A lower bound on the ²S energy of Ba⁴⁹⁺ from three moments of the distance between electrons

In Ba⁴⁹⁺, N = 7 electrons move around a fixed nucleus of charge Z = 56. In atomic units their nonrelativistic Hamiltonian is H = Σ h_i + Σ 1/r_ij, with h = −½∇² − Z/r and the second sum over the 21 pairs. We bound E, the lowest energy with total spin S = 1/2, orbital angular momentum L = 0 and even parity, in the continuum and not just in a basis set. H conserves those and the z components of S and L, so we fix them all. States and levels of H always mean those of this sector. Working is shown rounded, but the final bounds have been verified in interval arithmetic from the exact integrals. Bounds on E are rounded outwards, and the windows between them come from the printed numbers. Some other working uses unrounded values, so its last digits may not match, and a number printed as zero may only be small.

Shells and pairs
The levels of h are −Z²/2n², which is −1568 for the K shell (1s) and −392 for the L shell (2s and 2p). Call everything orthogonal to them external, or X. There h ≥ −Z²/18 = −174.2. The lowest occupation of the shells is K²L⁵, with a one-electron energy of −(13/8)Z² = −5096. Its only ²S term comes from the configuration 1s² 2s 2p⁴.

The mean of any function of r₁₂ in a pair state is a combination of the direct and exchange radial integrals F^k and G^k of its k-th Legendre component. For Z = 1 these are:
integral | r₁₂ | 1/r₁₂ | 1/r₁₂²
F⁰(1s,1s) | 35/16 | 5/8 | 2/3
F⁰(1s,2s) | 1007/162 | 17/81 | 0.09007
G⁰(1s,2s) | −896/19683 | 16/729 | 512/10935
F⁰(1s,2p) | 2549/486 | 59/243 | 0.08833
G¹(1s,2p) | −896/2187 | 112/2187 | 256/3645
F⁰(2s,2s) | 2167/256 | 77/512 | 4/105
F⁰(2s,2p) | 2001/256 | 83/512 | 17/420
G¹(2s,2p) | −837/256 | 45/512 | 3/56
F⁰(2p,2p) | 1815/256 | 93/512 | 11/210
F²(2p,2p) | −165/256 | 45/512 | 2/21

They scale as 1/Z, Z and Z². Here are the pair states at Z = 56, with the mean number of pairs that the ²S term has in each.
pair | number | integrals | ⟨r₁₂⟩ | ⟨1/r₁₂⟩ | ⟨1/r₁₂²⟩
1s² ¹S | 1 | F⁰ | 0.03906 | 35.00 | 2091
1s2s ¹S | 1/2 | F⁰ + G⁰ | 0.1102 | 12.98 | 429.3
1s2s ³S | 3/2 | F⁰ − G⁰ | 0.1118 | 10.52 | 135.6
1s2p ¹P° | 2 | F⁰ + (1/3)G¹ | 0.09122 | 14.55 | 350.4
1s2p ³P° | 6 | F⁰ − (1/3)G¹ | 0.09610 | 12.64 | 203.6
2s² ¹S | 0 | F⁰ | 0.1512 | 8.422 | 119.5
2s2p ¹P° | 1 | F⁰ + (1/3)G¹ | 0.1201 | 10.72 | 182.9
2s2p ³P° | 3 | F⁰ − (1/3)G¹ | 0.1590 | 7.438 | 70.93
2p² ¹S | 4/3 | F⁰ + (2/5)F² | 0.1220 | 12.14 | 283.7
2p² ³P | 3 | F⁰ − (1/5)F² | 0.1289 | 9.188 | 104.5
2p² ¹D | 5/3 | F⁰ + (1/25)F² | 0.1261 | 10.37 | 176.2
The pairs 2s² ¹S and 2p² ¹S have the same symmetry. The element between them, −G¹(2s,2p)/√3, is 0.03371 for r₁₂ and −2.842 for 1/r₁₂.

The upper bound
Summed over the pairs, the repulsion is 35.00 + (1/2)·12.98 + (3/2)·10.52 + 2·14.55 + 6·12.64 + 10.72 + 3·7.438 + (4/3)·12.14 + 3·9.188 + (5/3)·10.37 = 256.3, so the hydrogenic state has the energy −4839.7. With Z − q in place of Z in its orbitals, it has −(13/8)(Z² − q²) + 4.577(Z − q). That is least at q = 1.41, and gives E ≤ −4842.9. Hydrogenic orbitals with the separate charges 55.6 for 1s, 54.2 for 2s and 53 for 2p, made orthogonal in order of n, give E ≤ −4845.1.

A first lower bound
Bazley's inequality says that 1/r₁₂ ≥ Π(Π r₁₂ Π)⁻¹Π for any projector Π on pair states. For each pair we may choose Π according to where the other electrons are, since that commutes with everything that acts on the pair. Take Π to project on the KK, KL or LL pair states, whichever makes the number of K electrons 2. The resulting Hamiltonian conserves the occupation of the shells. With two K electrons, each pair within the K and L shells keeps a repulsion of 1/⟨r₁₂⟩. The exception is 2s² ¹S with 2p² ¹S, whose 2 × 2 matrix has to be inverted. That gives them 7.050 and 8.735, with −1.948 between them. All other pairs keep nothing.

In K²L⁵ the repulsion kept is 25.60 + (1/2)·9.075 + (3/2)·8.943 + 2·10.96 + 6·10.41 + 8.325 + 3·6.288 + (4/3)·8.735 + 3·7.758 + (5/3)·7.927 = 203.2, which gives an energy of −4892.8. In K²L⁴X, the K and L electrons must have spin 0 or 1. Of such terms, 1s² 2s² 2p² with 1s² 2p⁴ ³P keeps the least repulsion, 25.60 + 9.075 + 3·8.943 + 10.96 + 3·10.41 + 7.050 + 8.325 + 3·6.288 + 7.758 = 145.7 in 1s² 2s² 2p², likewise 157.1 in 1s² 2p⁴, and −1.1 between them. The lower eigenvalue of that matrix is 145.6. In the same way, each other occupation that occurs in the sector has a floor under its energy.
occupation | one-electron energy ≥ | lowest term | repulsion kept | floor
K²L⁴X | −4878.2 | 1s² 2s² 2p² with 1s² 2p⁴ ³P | 145.6 | −4732.6
K²L³X² | −4660.4 | 1s² 2s² 2p with 1s² 2p³ ²P° | 103.0 | −4557.5
KL⁶ | −3920.0 | – | 0 | −3920.0
KL⁵X | −3702.2 | – | 0 | −3702.2
KL⁴X² | −3484.4 | – | 0 | −3484.4
L⁷ | −2744.0 | – | 0 | −2744.0
L⁶X | −2526.2 | – | 0 | −2526.2
L⁵X² | −2308.4 | – | 0 | −2308.4
Of the remaining occupations that symmetry doesn't rule out, K²L²X³ has the lowest floor, −4374.6.
Every floor is higher, so E ≥ −4892.8.

Spending the spare energy
The other occupations have energy to spare, and we can trade it for more repulsion in the lowest one. Write V = 1/r₁₂, W = Π(Π r₁₂ Π)⁻¹Π and Q = 1 − Π. Bazley's inequality loses Δ = ΠVΠ − W. For any operator Y, expanding (1 − r₁₂Y)†V(1 − r₁₂Y) ≥ 0 gives V ≥ Y + Y† − Y†r₁₂Y. With Y = (1 − τ)W + τVΠ, that is V ≥ ΠVΠ − (1 − τ)²Δ + τ(QVΠ + ΠVQ). The last term takes the pair out of Π, and we remove it by completing a square with any κ > 0:
V ≥ ΠVΠ − (1 − τ)²Δ − τ²σ²/κ − κQ, where σ² = ΠV²Π − (ΠVΠ)².
The best τ is Δκ/(Δκ + σ²), which recovers τΔ. In return, a pair that is outside Π now attracts with strength κ. We use this only where the other electrons' shells are those of K²L⁵ less a pair in Π, with its own κ and τ for KK, KL and LL pairs, and keep Bazley's inequality elsewhere.

For example, 1s2p ³P° has Δ = 12.64 − 1/0.09610 = 2.23 and σ² = 203.6 − 12.64² = 43.8. For small κ a class of pairs recovers about κΔ²/σ². Summed over the pairs:
pairs | Δ | σ² | Δ²/σ²
KK | 9.40 | 866 | 0.10
KL | 24.9 | 708 | 0.88
LL | 18.7 | 461 | 0.76

Each other occupation pays for every pair whose removal leaves the same shells as removing a pair from K²L⁵. Its spare energy, the height of its floor above −4892.8, has to cover both that payment and the gain in the bound.
occupation | spare energy | payment
K²L⁴X | 160.1 | 2κ_KL + 4κ_LL
K²L³X² | 335.3 | κ_LL
KL⁶ | 972.8 | 6κ_KK + 15κ_KL
KL⁵X | 1191 | κ_KK + 5κ_KL
KL⁴X² | 1408 | κ_KL
L⁷ | 2149 | 21κ_KK
L⁶X | 2367 | 6κ_KK
L⁵X² | 2584 | κ_KK

The occupation with the least to spare for each payment is K²L⁴X. A unit of its spare energy buys at first 0.88/2 = 0.44 from KL pairs or 0.76/4 = 0.19 from LL pairs. It pays nothing for KK pairs, so only the other occupations limit κ_KK. We optimize the prices in several forms, to two digits, and note which occupation has the least left over.
form | κ_KK | κ_KL | κ_LL | least left over | gain
all equal | 23 | 23 | 23 | K²L⁴X | 22.1
only KK pairs | 100 | 0 | 0 | L⁷ | 4.9
only KK and KL pairs | 41 | 47 | 0 | KL⁶ | 18.4
only KK and LL pairs | 100 | 0 | 36 | K²L⁴X | 16.0
all free | 80 | 31 | 18 | K²L⁴X | 25.3

The proof
KK pairs: σ²/κ is 866/80 = 10.8, so take τ = 0.46 ≈ 9.40/(9.40 + 10.8). The loss is 0.54²·9.40 + 0.46²·10.8 = 5.03.
KL pairs: σ²/κ is 708/31 = 22.8, so take τ = 0.52 ≈ 24.9/(24.9 + 22.8). The loss is 0.48²·24.9 + 0.52²·22.8 = 11.9.
LL pairs: σ²/κ is 461/18 = 25.6, so take τ = 0.42 ≈ 18.7/(18.7 + 25.6). The loss is 0.58²·18.7 + 0.42²·25.6 = 10.8.
So K²L⁵ keeps a repulsion of 256.3 − 27.8 = 228.5, for an energy of −4867.5. After paying, the lowest other floors are −4732.6 − 2·31 − 4·18 = −4866.6 for K²L⁴X, −3920.0 − 6·80 − 15·31 = −4865.0 for KL⁶ and −4557.5 − 18 = −4575.5 for K²L³X².

Result
−4867.5 ≤ E ≤ −4845.1. The window of 22.4 is 8.7% of the hydrogenic state's repulsion, where Bazley's inequality alone left 47.7.